Two atoms in a one-dimensional trap with a point barrier

Atoms A and B of masses 3 and 4 move on a continuous line, each in a harmonic trap with ħ = ω = 1, at whose centre sits a fixed point barrier C. Pairs repel by gδ(x − x′), with g(AB) = 10, g(AC) = 2 and g(BC) = 2. E is the third level of odd parity.

Bounds are rounded outwards (lower ones down, upper ones up). Gaps come from the printed numbers.

In mass-scaled coordinates this is a plane oscillator, where a pair of reduced mass μ makes a δ line of strength γ = g√μ: 10√(12/7) = 13.093 for AB, 2√3 = 3.4641 for AC and 2√4 = 4.0000 for BC. Each ordering fills a wedge of angle φ, with cos²φ = (12/7) × 3/3² = 4/7 (40.89°) for BAC, cos²φ = (12/7) × 4/4² = 3/7 (49.11°) for ABC and φ = 90° for ACB. Free levels are 2, 2, 4, 4, 4, 4, 6, 6, …, and hard cores on all three pairs give 3 + 180°/90.00° in ACB, so 4 ≤ E ≤ 5.

Weinstein weakens each line by letting it act on only n Hermite modes. With G their free resolvent, each negative eigenvalue of 1/γ + G(ε) is a level lifted above ε. One mode for each line lifts this level by less than 0.01.

Rayleigh–Ritz with polynomials in each wedge's polar coordinates gives upper bounds. Gaps are relative to the shift from 4, about 0.623.
n | trial functions | lower | upper | gap | time
1 | hard cores | 4.00 | 5.00 | 161% | 0.13 s
2 | 18 | 4.62 | 4.99 | 59% | 0.16 s
4 | 60 | 4.62310 | 4.62348 | 0.061% | 0.21 s
8 | 126 | 4.6231290 | 4.6231345 | 0.00088% | 0.33 s
16 | 270 | 4.62313262 | 4.62313355 | 0.00015% | 0.67 s
So 4.62313262 ≤ E ≤ 4.62313355. Eight modes give 4.601 without AB (whose trial ⟨V⟩ is 0.001), 4.261 without AC (whose trial ⟨V⟩ is 0.260) and 4.190 without BC (whose trial ⟨V⟩ is 0.034).

The same methods enclose the other low levels of this symmetry.
level | free | bounds (lower at n = 8) | all cores hard
lowest | 2 | [2.738402, 2.738405] | 1 + 180°/90.00° ≈ 3.000 in ACB
second | 2 | [4.171957, 4.172010] | 1 + 180°/49.11° ≈ 4.665 in ABC
fourth | 4 | [4.714565, 4.714570] | 1 + 360°/90.00° ≈ 5.000 in ACB
fifth | 4 | [5.051779, 5.051781] | 1 + 180°/40.89° ≈ 5.402 in BAC
sixth | 4 | [6.09268, 6.09298] | 3 + 180°/49.11° ≈ 6.665 in ABC

Scaling all couplings:
g(AB), g(AC), g(BC) | lower at n = 16 | upper
1, 0.2, 0.2 | 4.1012333 | 4.1012334
5, 1, 1 | 4.4125435 | 4.4125441
20, 4, 4 | 4.7972902 | 4.7972911
100, 20, 20 | 4.9607125 | 4.9607127